A local average in the Ising ferromagnet in a field on the edge-decorated cubic lattice

The infinite edge-decorated cubic lattice has sites A, B, C and D in each cell (x,y,z). The bonds are A–C, A–C(0,0,−1), B–C, B–C(−1,0,0), C–D, C–D(0,−1,0) and their translates, where a bare letter means cell 0. Each site has a spin + or −, and δᵢⱼ is 1 for equal spins and 0 otherwise, while uᵢ is 1 for + and 0 for −. The Boltzmann weight has a factor (5/3)^δᵢⱼ for each bond and (4/3)^uᵢ for each site. Up to a shift of the energy's zero, that is H = −ΣJσᵢσⱼ − hΣσᵢ with βJ = 0.255 and βh = 0.144. Bound ⟨uᵢ⟩ on site B, averaged over the lattice's symmetries, in any periodic Gibbs state.

Bounds are rounded outwards (lower ones down, upper ones up), and the gaps between them come from the printed numbers.

Averaging over lattice symmetries keeps a state Gibbs. In a Gibbs state any finite set of free sites has Boltzmann probabilities given its boundary (the Dobrushin–Lanford–Ruelle equations), but the boundary's distribution is unknown. So any quantity's average lies between its least and greatest conditional mean, and terms that average to zero by symmetry may be added to it first. The tables give these conditional means, with one boundary state for each distinct row of means, and in each ⟨X⟩ is the wanted average.

Let site 0 = A be free, with the boundary 1 = C, 2 = C(0,0,−1). Take X = u₀.
boundary | odds +:− | X
++ | 100:27 | 100/127
+− | 4:3 | 4/7
−− | 12:25 | 12/37
X is least at −−, so ⟨X⟩ ≥ 12/37. X is greatest at ++, so ⟨X⟩ ≤ 100/127.

Let sites 0 = C(0,0,−1) and 1 = A be free, with the boundary 2 = A(0,0,−1), 3 = B(0,0,−1), 4 = B(1,0,−1), 5 = D(0,0,−1), 6 = D(0,−1,−1), 7 = C. Take X = u₁, Y = (u₂ + u₃ + u₄ + u₅ + u₆)/5, V = δ₀₁ and W = δ₁₇. By symmetry ⟨X⟩ = ⟨Y⟩ and ⟨V⟩ = ⟨W⟩.
boundary | odds ++:+−:−+:−− | X | Y | V | W | X + (5/7)(X − Y) + (22/7)(V − W) | X + (8/15)(X − Y) + (5/2)(V − W)
++++++ | 250000:67500:8748:6561 | 0.777467 | 1 | 0.770896 | 0.777467 | 0.59786 | 0.642
+++++− | 250000:187500:8748:18225 | 0.5571 | 1 | 0.5775 | 0.4429 | 0.664 | 0.657
++++−+ | 10000:2700:972:729 | 0.7619 | 4/5 | 0.7450 | 0.7619 | 0.682 | 0.699
++++−− | 10000:7500:972:2025 | 0.5353 | 4/5 | 0.5867 | 0.4647 | 0.730 | 0.699
+++−−+ | 400:108:108:81 | 508/697 | 3/5 | 481/697 | 508/697 | 0.699 | 0.70071
+++−−− | 400:300:108:225 | 0.4918 | 3/5 | 0.6050 | 0.5082 | 0.719 | 0.676
++−−−+ | 400:108:300:225 | 0.6776 | 2/5 | 0.6050 | 0.6776 | 0.648 | 0.644
++−−−− | 16:12:12:25 | 28/65 | 2/5 | 41/65 | 37/65 | 0.646 | 0.601
+−−−−+ | 1200:324:2500:1875 | 0.627 | 1/5 | 0.521 | 0.627 | 0.599 | 0.590
+−−−−− | 144:108:300:625 | 0.3772 | 1/5 | 0.6534 | 0.6228 | 0.600 | 0.548
−−−−−+ | 10800:2916:62500:46875 | 0.5955 | 0 | 0.4686 | 0.5955 | 0.622 | 0.596
−−−−−− | 1296:972:7500:15625 | 0.3464 | 0 | 0.6664 | 0.6536 | 0.634 | 0.563
X + (5/7)(X − Y) + (22/7)(V − W) is least at ++++++, so ⟨X⟩ ≥ 0.5978. X + (8/15)(X − Y) + (5/2)(V − W) is greatest at +++−−+, so ⟨X⟩ ≤ 0.7008.

Let sites 0 = A, 1 = C and 2 = A(0,0,1) be free, with the boundary 3 = C(0,0,−1), 4 = B, 5 = B(1,0,0), 6 = D, 7 = D(0,−1,0), 8 = C(0,0,1). Take X = (u₀ + u₂)/2, Y = (u₄ + u₅ + u₆ + u₇)/4, V = (δ₀₁ + δ₁₂)/2 and W = (δ₀₃ + δ₂₈)/2. By symmetry ⟨X⟩ = ⟨Y⟩ and ⟨V⟩ = ⟨W⟩.
boundary | X | Y | V | W | X + (19/33)(X − Y) + (34/11)(V − W) | X + (8/15)(X − Y) + (11/4)(V − W)
++++++ | 0.773946 | 1 | 0.765046 | 0.773946 | 0.61628 | 0.629
+++++− | 0.6613 | 1 | 0.6694 | 0.6092 | 0.652 | 0.646
++++−+ | 0.7538 | 3/4 | 0.7315 | 0.7538 | 0.687 | 0.695
++++−− | 0.635208 | 3/4 | 0.655112 | 0.610958 | 0.706 | 0.69541
+++−−+ | 0.7142 | 1/2 | 0.6658 | 0.7142 | 0.688 | 0.695
+++−−− | 0.5877 | 1/2 | 529/841 | 0.6141 | 0.684 | 0.675
++−−−+ | 0.66052 | 1/4 | 0.57660 | 0.66052 | 0.637 | 0.649
++−−−− | 0.5300 | 1/4 | 0.5972 | 0.6180 | 0.627 | 0.622
+−−−−+ | 0.61501 | 0 | 0.50098 | 0.61501 | 0.617 | 0.629
+−−−−− | 0.4861 | 0 | 0.5731 | 0.6210 | 0.618 | 0.614
−++++− | 0.547 | 1 | 0.582 | 0.453 | 0.685 | 0.660
−+++−− | 0.5142 | 3/4 | 0.5956 | 0.4858 | 0.718 | 0.690
−++−−− | 0.45875 | 1/2 | 0.61896 | 0.54125 | 0.675 | 0.650
−+−−−− | 0.3986 | 1/4 | 0.6444 | 0.6014 | 0.617 | 0.596
−−−−−− | 0.3574 | 0 | 0.6617 | 0.6426 | 0.622 | 0.601
X + (19/33)(X − Y) + (34/11)(V − W) is least at ++++++, so ⟨X⟩ ≥ 0.6162. X + (8/15)(X − Y) + (11/4)(V − W) is greatest at ++++−−, so ⟨X⟩ ≤ 0.6955.

Using every such identity gives a linear program for the boundary states' probabilities. Each row below adds one set of free sites, which replaces any that it contains. Gaps are relative to |⟨uᵢ⟩ − 1/2|, the distance from random states, which is 0.170 at the last row's midpoint.
region added | unknowns | ⟨uᵢ⟩ ≥ | ⟨uᵢ⟩ ≤ | gap | time
each single site | 13 | 0.586 | 0.704 | 69% | 0.01 s
C(0,0,−1), A | 24 | 0.652 | 0.684 | 19% | 0.01 s
A, C, A(0,0,1) | 18 | 0.657 | 0.680 | 14% | <0.01 s
B(0,0,−1), C(0,0,−1), A | 48 | 0.660 | 0.675 | 8.8% | 0.02 s
D(0,−1,−1), B(0,0,−1), C(0,0,−1), A | 38 | 0.660 | 0.675 | 8.8% | 0.02 s
A, B, C, B(1,0,0), A(0,0,1) | 38 | 0.660 | 0.674 | 8.2% | 0.03 s
D(0,−1,0), A, B, C, B(1,0,0), A(0,0,1) | 24 | 0.660 | 0.673 | 7.6% | 0.03 s
D(0,−1,0), A, B, C, D, B(1,0,0), A(0,0,1) | 10 | 0.660 | 0.673 | 7.6% | 0.03 s
D(0,−1,0), C(−1,0,0), A, B, C, D, B(1,0,0), A(0,0,1) | 220 | 0.6682 | 0.6719 | 2.2% | 2 s
A, B, C, B(1,0,0), A(0,0,1), B(0,0,1), C(0,0,1), B(1,0,1), A(0,0,2) | 436 | 0.6688 | 0.6716 | 1.6% | 13 s

In row 8, the range is [0.445, 0.746] from one region and its own symmetries alone, [0.660, 0.673] with identities between single sites and the same with those between pairs. The largest shifts, in total variation, that each neighbour alone can cause in a site's distribution sum to as much as 6×64/259 ≈ 1.48, so Dobrushin's criterion does not apply. With the weight (5/3)^(δᵢⱼ) changed to w^(δᵢⱼ), row 8 gives [0.590, 0.591] at w = 6/5, [0.607, 0.609] at w = 4/3, [0.777, 0.856] at w = 5/2 and [0.148, 0.952] at w = 4.